Particular solutions in a convex triangle

The vertices are A(0, 0), B(9, 3) and C(4, 5), anticlockwise. Enclose the lowest eigenvalues of the continuum −∇² with hard walls.

Bounds are rounded outwards (lower ones down, upper ones up), and the relative error ε is rounded up.

In polar coordinates about a corner, with θ = 0 on the next side and continuous across the polygon, write [ν] = J_ν(1.3r) sin νθ. If ν is a multiple of 180°/angle, this vanishes on both adjacent sides. The sum u of the terms below solves −∇²u = 1.3²u exactly, and is fitted to be small on the walls. Every fit starts from an accurate finite-element estimate of the level.

corner | angle | terms | r, θ at (4.5, 3) | value there
A | 32.91° | none | 5.408, 15.3° | 0
B | 40.24° | none | 4.500, 21.8° | 0
C | 106.86° | 1.99[1.684] + 0.15[3.369] + 0.79[5.053] − 0.03[6.738] − 0.62[8.422] | 2.062, 52.7° | 0.9954

side | u at its midpoint, corner by corner | proved bound on its size along the side
AB | −0.0130 | 0.017
BC | 0 | 7.9×10⁻¹⁴⁰
CA | 0 | 7.9×10⁻¹⁴⁰

On the disc of radius 1.4 about (4.5, 3), the angular mean of u is 0.9954 J₀(1.3r), whose square integrates to 0.9954²π×1.4²(J₀² + J₁²), with J₀ = 0.3284 and J₁ = 0.5818 at the rim. So ‖u‖ ≥ 1.65. Then ε = (wall maximum)√area/‖u‖ ≤ 0.017√16.5/1.65 ≤ 0.042, and Moler–Payne puts a level between 1.3²/(1 ± ε), in [1.62, 1.77]. It is λ₁, since finite elements prove λ₂ ≥ 3.04. Longer sums, with the wavenumber refitted, give:

terms | relative error ε | lower | upper | time
8 | 0.023 | 1.639 | 1.717 | 30 ms
16 | 3.7×10⁻⁵ | 1.67743 | 1.67756 | 50 ms
24 | 2.0×10⁻⁶ | 1.6774889 | 1.6774957 | 70 ms
32 | 3.5×10⁻⁷ | 1.6774917 | 1.6774929 | 90 ms

With one corner left out and all 24 terms placed at the others, ε is 0.023 without C (ν = 1.684), 4.9×10⁻⁷ without A (ν = 5.470) and 3.5×10⁻⁷ without B (ν = 4.474).

Higher levels are enclosed in the same way, and numbered by finite-element bounds on their neighbours.

level | the one before ≤ | the next ≥ | ε, 32 terms | enclosure
2 | 1.68 | 4.23 | 1.9×10⁻⁶ | 3.062331 to 3.062344
3 | 3.07 | 5.30 | 5.9×10⁻⁶ | 4.274495 to 4.274546
4 | 4.28 | 5.95 | 1.8×10⁻⁶ | 5.368289 to 5.368310